Replacing the long-range repulsion in a C₁₂H₁₂ non-Kekulé diradical with one square by a short-range lower bound

The molecule is C₁₂H₁₂, with the SMILES [CH2]C(=C)C(=C)C1=C([CH2])C(=C)C1=C. Its 12 carbons, numbered in that order, have one π orbital each, and the 12 bonds are 1–2–3, 4–5, 6–7–8, 9–10, 11–12, 2–4, 4–6, 6–11, 7–9 and 9–11. The Hamiltonian is H = −t Σ hᵢⱼ + U Σ nᵢ↑nᵢ↓ + Σ Vᵢⱼ(nᵢ − 1)(nⱼ − 1), where hᵢⱼ = Σσ (c†ᵢσ cⱼσ + h.c.) hops along a bond. Here t = 2.4 eV and U = 11.13 eV. The geometry is idealized as flat, with bonds of 1.4 Å, regular rings, radial bonds from the rings and 120° angles in the chains; 1–2–4–5 and 2–4–6–7 are trans. The last sum has each pair of atoms once. At r Å apart, Vᵢⱼ is the Mataga–Nishimoto form U/(1 + Ur/14.4) rounded to 0.01 eV, which at the shortest distances gives 5.35 eV at 1.40 Å, 4.40 eV at 1.98 Å and 3.91 eV at 2.39 Å.

E₀ is the lowest energy of this finite Pariser–Parr–Pople model with 12 π electrons. How much of the repulsion can a short-range model keep, while staying below it as an operator?

Bounds are rounded outwards (lower ones down, upper ones up), and the uniform repulsion W is rounded down. Errors come from the printed numbers.

Up to one-body terms the repulsion is ½Σᵢⱼ Vᵢⱼnᵢnⱼ, with Vᵢᵢ = U. Some of its rows are:
atom 1: 11.13, 5.35, 3.87, 3.87, 2.88, 3.52, 2.64, 2.16, 2.64, 2.16, 3.53, 3.91
atom 2: 5.35, 11.13, 5.35, 5.35, 3.87, 3.87, 2.83, 2.38, 2.59, 2.09, 3.28, 3.13
atom 3: 3.87, 5.35, 11.13, 3.87, 3.52, 2.88, 2.29, 2.04, 2.09, 1.74, 2.49, 2.43
atom 4: 3.87, 5.35, 3.87, 11.13, 5.35, 5.35, 3.71, 3.08, 3.08, 2.37, 3.71, 3.08
atom 5: 2.88, 3.87, 3.52, 5.35, 11.13, 3.87, 3.28, 3.13, 2.59, 2.09, 2.83, 2.38
atom 6: 3.52, 3.87, 2.88, 5.35, 3.87, 11.13, 5.35, 3.71, 4.40, 3.08, 5.35, 3.71

Put xᵢ = nᵢ − 1, so that Σxᵢ = 0; all eigenvalues below are on such neutral vectors. If V − W is positive semidefinite on them, dropping ½x·(V − W)x can only lower the energy. This is Onsager's argument, and it leaves the repulsion W and a one-body potential. The simpler model's ground state, tried in the full H, also gives an upper bound. A uniform on-site W can be as large as V's least eigenvalue, 4.422 eV, whose charge pattern is (0.10, −0.25, 0.08, 0.38, −0.11, −0.49, 0.40, −0.13, −0.37, 0.13, 0.41, −0.16). With W = 4.42 eV, the dropped term's mean in H's numerical ground state is spread over V's eigenvectors as follows.

eigenvalue v | ⟨x²⟩ along it | ½(v − 4.42)⟨x²⟩
4.422 | 0.5229 | 0.001
4.729 | 0.4919 | 0.076
5.242 | 0.4563 | 0.188
5.368 | 0.4255 | 0.202
5.837 | 0.3859 | 0.273
6.888 | 0.2051 | 0.253
7.337 | 0.2651 | 0.387
8.154 | 0.1199 | 0.224
9.144 | 0.1331 | 0.314
11.184 | 0.0987 | 0.334
15.660 | 0.0387 | 0.217

A small semidefinite program then chooses, for each of three ranges, a W that is positive semidefinite on neutral vectors and makes that mean nearly least, and V − W ⪰ 0 is checked exactly after rounding. The longest-ranged W is not shown. The table has each entry where some W isn't 0.

atom or pair | V | W on-site | W up to one bond
1 | 11.13 | 6.28 | 5.76
2 | 11.13 | 3.58 | 6.32
3 | 11.13 | 6.62 | 7.08
4 | 11.13 | 4.07 | 6.31
5 | 11.13 | 6.10 | 6.63
6 | 11.13 | 4.26 | 5.22
7 | 11.13 | 3.95 | 5.87
8 | 11.13 | 6.37 | 7.18
9 | 11.13 | 3.62 | 5.83
10 | 11.13 | 6.55 | 7.14
11 | 11.13 | 4.45 | 5.93
12 | 11.13 | 5.02 | 6.78
1–2 | 5.35 | 0 | 0.87
2–3 | 5.35 | 0 | 1.13
2–4 | 5.35 | 0 | 0.86
4–5 | 5.35 | 0 | 1.01
4–6 | 5.35 | 0 | 0.72
6–7 | 5.35 | 0 | 0.39
6–11 | 5.35 | 0 | 0.40
7–8 | 5.35 | 0 | 1.11
7–9 | 5.35 | 0 | 0.58
9–10 | 5.35 | 0 | 0.94
9–11 | 5.35 | 0 | 0.58
11–12 | 5.35 | 0 | 1.07

Each interacting model's energy is certified by Barta's inequality in Lieb's cone of spin-reflection-positive states, in about 16 s. The best determinant found, which breaks spin symmetry with |n↑ − n↓| up to 0.78, gives −18.131 eV, which is 2.104 eV above the last row's upper bound. Errors are measured from that bound, as shares of this correlation energy.

W | largest eigenvalue of V − W | dropped term's mean in H's state | Σ⟨nᵢ↑nᵢ↓⟩ in the simpler model | E₀ ≥ | E₀ ≤ | lower bound's error
none (Hartree) | 15.66 | 9.415 | degenerate | −33.391 | – | 625%
uniform on-site | 11.24 | 2.469 | 1.89 | −23.054 | −19.815 | 134%
on-site | 10.77 | 1.831 | 1.76 | −22.284 | −19.982 | 97%
up to one bond | 7.72 | 0.818 | 1.67 | −21.111 | −20.172 | 42%
up to two bonds | 4.72 | 0.498 | 1.63 | −20.760 | −20.207 | 25%
all of V | 0.00 | 0.000 | 1.57 | −20.236 | −20.235 | –

Cutting V off in the fluctuations x, while keeping the one-body potential, isn't safe. Taking U alone or U and the bonds' Vᵢⱼ as W leaves least eigenvalues of −6.71 and −8.32 eV in V − W, and gives energies of about −14.012 and −20.387 eV, the first of which is above E₀.